The lowest S level of four bosons on a centre of charge 8, by a homotopy in the repulsion

Four identical spinless bosons of unit mass and charge −1 move around a fixed charge Z = 8. In the continuum and in atomic units, H = Σᵢ(pᵢ²/2 − 8/rᵢ) + Σᵢ<ⱼ 1/rᵢⱼ. The sector S has L = 0 and even parity, with multiplets at E₁ ≤ E₂ ≤ …. Enclose E₁, starting from the fact that E₅ and the levels below it are at least what they would be without repulsion.

Bounds on energies are rounded outwards (lower ones down, upper ones up). Gaps and distances come from the printed numbers.

In lengths 1/Z, H/Z² = H₀ + λV, where H₀ is hydrogenic, V is the repulsion and λ = 1/Z. As V ≥ 0, each level eₖ(λ) rises with λ, so a lower bound proved at one λ holds at all larger ones. Near λ = 0:
k | configuration | eₖ(0) | slope
1 | 1s⁴ | −2 ≥ −2.00000 | 3.7500
2 | 1s³2s | −13/8 ≥ −1.62500 | 2.5705
3 | 1s³3s | −14/9 ≥ −1.55556 | 2.1908
4 | 1s³4s | −49/32 ≥ −1.53125 | 2.0549
5 | 1s³5s | −38/25 ≥ −1.52000 | 1.9911

Temple's inequality needs a lower bound on e₂ above the trial energy. To first order, e₁ passes e₂(0) at Z = 3.7500/0.37500 = 10.0. So we start higher, from ρ = e₅(0), and raise λ, if there's room, until the level beneath has nearly reached ρ. The Lehmann–Goerisch method, in ball arithmetic, then bounds all levels under ρ from below, and the best bound so far on the top one is the next ρ. The trial functions are sums of Gaussians exp(−Σ aᵢⱼ rᵢ·rⱼ), projected on S.

1. λ = 0.00491, with ρ = −1.52000 ≤ e₅. First order would put e₄ at −1.5212. With 360 Gaussians (280 s) the Ritz values are −1.98164, −1.61242, −1.54482 and −1.52118, and the lower bounds −1.98165, −1.61244, −1.54489 and −1.52261. The top Ritz value is 0.00118 below ρ, and the new bound on e₄ is 0.00143 below that.
2. λ = 0.0147, with ρ = −1.52261 ≤ e₄. First order would put e₃ at −1.5234. With 320 Gaussians (220 s) the Ritz values are −1.94536, −1.58759 and −1.52361, and the lower bounds −1.94537, −1.58762 and −1.52466. The top Ritz value is 0.00100 below ρ, and the new bound on e₃ is 0.00105 below that.
3. λ = 0.0398, with ρ = −1.52466 ≤ e₃. First order would put e₂ at −1.5227. With 280 Gaussians (150 s) the Ritz values are −1.85435 and −1.52551, and the lower bounds −1.85436 and −1.52653. The top Ritz value is 0.00085 below ρ, and the new bound on e₂ is 0.00102 below that.

So E₂ ≥ −1.52653Z² for every Z ≤ 25.1. The chain has kept 94% of the distance from e₂(0) to e₅(0). With this ρ, one vector of 240 Gaussians, reoptimized for each Z, gives the following, where gaps are relative to the upper bound's rise above e₁(0).
Z | e₁ ≤ | distance below ρ | e₁ ≥ | gap
7 | −1.510670 | −0.015860 | no bound | –
8 | −1.566768 | 0.040238 | −1.566776 | 0.0018%
9 | −1.611401 | 0.084871 | −1.611405 | 0.0010%
11 | −1.677885 | 0.151355 | −1.677887 | 0.00062%

For Z = 8, multiplying by 64 gives −100.273664 ≤ E₁ ≤ −100.273152 and E₂ − E₁ ≥ 2.5. The bare e₂(0) would have been 0.058 too low. No such chain can start above H₀'s continuum, which is no higher than −3/2 in this sector. To first order e₁ gets there at Z = 7.5.